Density-matrix bounds for dimethyl disulfide (CH₃SSCH₃) as the C1–S1 bond stretches, (6e, 6o)

The model geometry is C2, with these bond lengths in Å: C1–S1, C2–S2 1.83; S1–S2 2.03; C1–H1, C2–H4 1.08; C1–H2, C2–H6 1.09; C1–H3, C2–H5 1.08. Angles: S2–S1–C1 102°, H1–C1–S1 109°, H2–C1–S1 110°, H3–C1–S1 106°. Dihedrals: C2–S2–S1–C1 90°, S2–S1–C1–H1 56°, H2–C1–S1–S2 −65°, H3–C1–S1–S2 175°. From there C1–S1 is set to r = 1.6, 1.83, 2.2, 2.7, 3.1, 3.7 and 4.6 Å, the pieces moving rigidly. At each point H is the Coulomb Hamiltonian of 6 electrons in the 6 natural orbitals of a singlet CASSCF/6-31G solution, with 22 inner orbitals kept full. This finite model is defined by its integrals in double precision, and its lower bounds say nothing about the continuum.

Orbitals at 1.83 Å (main atomic weights):
1: σ(C1–H1, C1–H2); C1 2s 29%, C1 2p 27%, H1 1s 23%
2: σ(C1–H1, C1–H2); C1 2p 57%, H2 1s 24%
3: σ(C1–S1); S1 3p 49%, C1 2p 41%
4: σ*(C1–S1); S1 3p 39%, C1 2p 38%
5: σ*(C1–H2); H2 1s 41%, C1 2p 37%
6: σ*(C1–H1); H1 1s 40%, C1 2p 22%, C1 2s 20%

E(r) is H's lowest singlet eigenvalue, in millihartree (mEh) from −874.131 hartree. The correlation energy will mean its depth below the restricted Hartree–Fock solution of H that is reached from Φ, the closed-shell determinant of these orbitals with most weight in that state. How do the lower bounds hold up along this path, and do MP2 or coupled cluster fall below them?

Energy bounds are rounded outwards (lower ones down, upper ones up), and MP2, CCSD and CCSD(T) energies towards E. The bounds' gaps, and the percentages that follow, come from the printed numbers.

⟨H⟩ is linear in the one- and two-electron density matrices (the moments), so its minimum under conditions that every state obeys is a lower bound, here certified in interval arithmetic. The minimizing moments are called the optimum. With annihilators a, occupations n = a†a and their total N, ⟨B†B⟩ ≥ 0 for any linear combination B of monomials aa (D), a†a† (Q) or a†a (G). For aaa (T1) or a†aa (T2), the three-electron terms cancel in ⟨B†B + BB†⟩ ≥ 0. The moments are spin-invariant, and obey the sum rules ⟨X(N − 6)⟩ = ⟨XS_z⟩ = 0 for X = 1 or a†a.

Full CI gives the trial state Ψ, which is numerically exact, so the gaps below are the lower bounds' own slack.
r | natural occupations | weight of Φ | correlation energy | E ≤
1.6 Å | 1.99 1.98 1.98 0.02 0.02 0.02 | 0.97 | 54.9 | −12.780
1.83 Å | 1.98 1.98 1.97 0.03 0.02 0.02 | 0.97 | 59.9 | −59.841
2.2 Å | 1.98 1.98 1.92 0.08 0.02 0.02 | 0.94 | 71.5 | −48.060
2.7 Å | 1.98 1.98 1.75 0.26 0.02 0.02 | 0.85 | 97.5 | −7.753
3.1 Å | 1.98 1.98 1.52 0.48 0.02 0.02 | 0.75 | 126 | 11.367
3.7 Å | 1.98 1.98 1.24 0.76 0.02 0.02 | 0.61 | 169 | 21.195
4.6 Å | 1.98 1.98 1.06 0.94 0.02 0.02 | 0.52 | 210 | 23.530

Lower bounds, with each gap as a share of the correlation energy:
r | DQ | DQG | DQG+T1 | DQG+T1+T2
1.6 Å | −177.5 (300%) | −16.73 (7.2%) | −13.436 (1.2%) | −12.863 (0.15%)
1.83 Å | −231.9 (287%) | −64.45 (7.7%) | −60.674 (1.4%) | −59.947 (0.18%)
2.2 Å | −218.5 (238%) | −53.33 (7.4%) | −49.182 (1.6%) | −48.185 (0.17%)
2.7 Å | −173.0 (169%) | −13.53 (5.9%) | −8.896 (1.2%) | −7.871 (0.12%)
3.1 Å | −155.3 (132%) | 5.37 (4.8%) | 10.346 (0.81%) | 11.273 (0.075%)
3.7 Å | −148.1 (100%) | 15.29 (3.5%) | 20.391 (0.48%) | 21.131 (0.038%)
4.6 Å | −149.9 (83%) | 17.79 (2.7%) | 22.944 (0.28%) | 23.481 (0.023%)
mean seconds | 0.09 | 0.2 | 0.3 | 1.6

Next is the DQG optimum, uncertified. An eigenvalue is the least value of a condition's mean square over B with coefficients of norm 1 (– if above −10⁻⁵).
r | DQG gap | largest difference from Ψ's occupations | T1 eigenvalue | T2 eigenvalue | gap closed by T1
1.6 Å | 3.95 | 0.0025 | −0.0033 | −0.0045 | 83%
1.83 Å | 4.609 | 0.0033 | −0.0041 | −0.0053 | 82%
2.2 Å | 5.27 | 0.0038 | −0.0048 | −0.0065 | 79%
2.7 Å | 5.777 | 0.0045 | −0.0059 | −0.0077 | 80%
3.1 Å | 5.997 | 0.0042 | −0.0066 | −0.0087 | 83%
3.7 Å | 5.905 | 0.0041 | −0.0068 | −0.0095 | 86%
4.6 Å | 5.74 | 0.0038 | −0.0066 | −0.0098 | 90%

At 1.83 Å, Ψ has the leading weights |222000⟩ 0.965, |220200⟩ 0.011, |112011⟩ 0.0049 (digits are occupations of that point's natural orbitals, in order). The DQG optimum violates T2, for example on orbitals 2 [σ(C1–H1, C1–H2)], 3 [σ(C1–S1)] and 4 [σ*(C1–S1)]. Take B₁ = a†₂↓a₄↓a₃↑ and B₂ = a†₂↑a₄↑a₃↑ (braces are anticommutators).
rounded mean of | Ψ | DQG
{B₁†, B₁} = (1−n₂↓)n₃↑n₄↓ + n₂↓(1−n₃↑)(1−n₄↓) = n₂↓ − n₂↓n₃↑ − n₂↓n₄↓ + n₃↑n₄↓ | 0.0020 | 0.0001
{B₂†, B₂} = (1−n₂↑)n₃↑n₄↑ + n₂↑(1−n₃↑)(1−n₄↑) | 0.0015 | −0.0001
{B₁†, B₂} = −[n₃↑ + (1−n₃↑)]a†₂↑a†₄↓a₄↑a₂↓ = −a†₂↑a†₄↓a₄↑a₂↓ | −0.0005 | −0.0010
The last column's −0.0001 for B₂ is already impossible, and the cross term makes it worse. For B = B₁ + B₂, ⟨B†B + BB†⟩ = 0.0001 − 0.0001 − 2×0.0010 = −0.0020, against 0.0025 in Ψ. Alone, this 2×2 block gives E ≥ −64.40, closing 1.1% of the gap.

That optimum also violates T1, for example on orbitals 2 [σ(C1–H1, C1–H2)], 5 [σ*(C1–H2)] and 6 [σ*(C1–H1)]. Take B₁ = a₆↓a₆↑a₅↑ and B₂ = a₅↑a₂↓a₂↑.
rounded mean of | Ψ | DQG
{B₁†, B₁} = n₅↑n₆↑n₆↓ + (1−n₅↑)(1−n₆↑)(1−n₆↓) = 1 − n₅↑ − n₆↑ − n₆↓ + n₅↑n₆↑ + n₅↑n₆↓ + n₆↑n₆↓ | 0.9790 | 0.9815
{B₂†, B₂} = n₂↑n₂↓n₅↑ + (1−n₂↑)(1−n₂↓)(1−n₅↑) | 0.0020 | 0.0010
{B₁†, B₂} = [n₅↑ + (1−n₅↑)]a†₆↑a†₆↓a₂↓a₂↑ = a†₆↑a†₆↓a₂↓a₂↑ | −0.0355 | −0.0432
In the last column the cross term's size exceeds the Cauchy–Schwarz limit √(0.9815×0.0010) = 0.0313. For B = B₁ + 16B₂, ⟨B†B + BB†⟩ = 0.9815 + 256×0.0010 − 32×0.0432 = −0.1449, against 0.3550 in Ψ. Alone, this 2×2 block gives E ≥ −64.41, closing 0.9% of the gap.

At 3.1 Å, where the DQG gap is largest in mEh, Ψ has the leading weights |222000⟩ 0.746, |220200⟩ 0.232, |112011⟩ 0.0040. The DQG optimum violates T1, for example on orbitals 1 [σ(C1–H1, C1–H2)], 3 [σ(C1–S1)], 4 [σ*(C1–S1)] and 6 [σ*(C1–H1)]. Take B₁ = a₆↑a₃↓a₃↑ and B₂ = a₄↑a₃↑a₁↓.
rounded mean of | Ψ | DQG
{B₁†, B₁} = n₃↑n₃↓n₆↑ + (1−n₃↑)(1−n₃↓)(1−n₆↑) = 1 − n₃↑ − n₃↓ − n₆↑ + n₃↑n₃↓ + n₃↑n₆↑ + n₃↓n₆↑ | 0.2406 | 0.2408
{B₂†, B₂} = n₁↓n₃↑n₄↑ + (1−n₁↓)(1−n₃↑)(1−n₄↑) | 0.0015 | 0.0000
{B₁†, B₂} = −[n₃↑ + (1−n₃↑)]a†₃↓a†₆↑a₄↑a₁↓ = −a†₃↓a†₆↑a₄↑a₁↓ | 0.0111 | 0.0218
In the last column B₂ has a mean square of about zero, which by Cauchy–Schwarz leaves no room for such a cross term. For B = B₁ − 7B₂, ⟨B†B + BB†⟩ = 0.2408 + 49×0.0000 − 14×0.0218 = −0.0644, against 0.1587 in Ψ. Alone, this 2×2 block gives E ≥ 5.61, closing 4.0% of the gap.

That optimum also violates T2, for example on orbitals 1 [σ(C1–H1, C1–H2)], 3 [σ(C1–S1)], 4 [σ*(C1–S1)] and 6 [σ*(C1–H1)]. Take B₁ = a†₃↓a₄↓a₁↑ and B₂ = a†₃↓a₆↓a₃↑.
rounded mean of | Ψ | DQG
{B₁†, B₁} = n₁↑(1−n₃↓)n₄↓ + (1−n₁↑)n₃↓(1−n₄↓) = n₃↓ − n₁↑n₃↓ + n₁↑n₄↓ − n₃↓n₄↓ | 0.2406 | 0.2405
{B₂†, B₂} = n₃↑(1−n₃↓)n₆↓ + (1−n₃↑)n₃↓(1−n₆↓) | 0.0018 | 0.0000
{B₁†, B₂} = [(1−n₃↓) + n₃↓]a†₁↑a†₄↓a₆↓a₃↑ = a†₁↑a†₄↓a₆↓a₃↑ | −0.0111 | −0.0218
In the last column B₂ has a mean square of about zero, which by Cauchy–Schwarz leaves no room for such a cross term. For B = B₁ + 7B₂, ⟨B†B + BB†⟩ = 0.2405 + 49×0.0000 − 14×0.0218 = −0.0647, against 0.1734 in Ψ. Alone, this 2×2 block gives E ≥ 5.53, closing 2.7% of the gap.

At 4.6 Å, Ψ has the leading weights |222000⟩ 0.520, |220200⟩ 0.458, |202020⟩ 0.0026. The DQG optimum violates T1, for example on orbitals 1 [σ(C1–H1, C1–H2)], 3 [σ(C1–S1)], 4 [σ*(C1–S1)] and 6 [σ*(C1–H1)]. Take B₁ = a₄↓a₄↑a₁↑ and B₂ = a₆↓a₄↑a₃↑.
rounded mean of | Ψ | DQG
{B₁†, B₁} = n₁↑n₄↑n₄↓ + (1−n₁↑)(1−n₄↑)(1−n₄↓) = 1 − n₁↑ − n₄↑ − n₄↓ + n₁↑n₄↑ + n₁↑n₄↓ + n₄↑n₄↓ | 0.4672 | 0.4666
{B₂†, B₂} = n₃↑n₄↑n₆↓ + (1−n₃↑)(1−n₄↑)(1−n₆↓) | 0.0015 | 0.0001
{B₁†, B₂} = [n₄↑ + (1−n₄↑)]a†₁↑a†₄↓a₆↓a₃↑ = a†₁↑a†₄↓a₆↓a₃↑ | −0.0156 | −0.0296
In the last column the cross term's size exceeds the Cauchy–Schwarz limit √(0.4666×0.0001) = 0.0068. For B = B₁ + 10B₂, ⟨B†B + BB†⟩ = 0.4666 + 100×0.0001 − 20×0.0296 = −0.1154, against 0.3052 in Ψ. Alone, this 2×2 block gives E ≥ 18.05, closing 4.5% of the gap.

MP2, CCSD (iterated from the CISD amplitudes) and CCSD(T) are floating-point values for the same H, on the restricted Hartree–Fock solution that Φ relaxes to. A value below a lower bound is marked with the first rung that shows it. Unmarked values lie above E.
r | HOMO–LUMO gap (hartree) | MP2 | CCSD | CCSD(T)
1.6 Å | 1.18 | −0.1 | −12.58 | −12.711
1.83 Å | 0.91 | −45.1 | −59.55 | −59.748
2.2 Å | 0.59 | −27.4 | −47.56 | −47.917
2.7 Å | 0.38 | 27.2 | −6.86 | −7.653
3.1 Å | 0.28 | 61.1 | 12.47 | 11.06 < DQG+T1+T2
3.7 Å | 0.20 | 84.5 | 22.21 | 19.70 < DQG+T1
4.6 Å | 0.13 | 73.1 | 24.27 | 20.8 < DQG+T1
CCSD(T) is below this H's exact energy at 3.1 Å, 3.7 Å and 4.6 Å, at 4.6 Å by at least 23.481 − 20.8 = 2.681 mEh (1.3% of the correlation energy).

One point's lower bound and another's upper bound enclose E(4.6 Å) − E(1.83 Å), which the trial energies put at 83.371.
conditions | at least | at most | width over that
DQG | 17.79 − (−59.841) = 77.631 | 23.530 − (−64.45) = 87.98 | 12%
DQG+T1 | 22.944 − (−59.841) = 82.785 | 23.530 − (−60.674) = 84.204 | 1.7%
DQG+T1+T2 | 23.481 − (−59.841) = 83.322 | 23.530 − (−59.947) = 83.477 | 0.19%
DQG proves that 1.83 Å is the lowest of these points in this orbital space, whereas DQ cannot rule out 1.6 Å, 2.2 Å, 2.7 Å, 3.1 Å, 3.7 Å or 4.6 Å.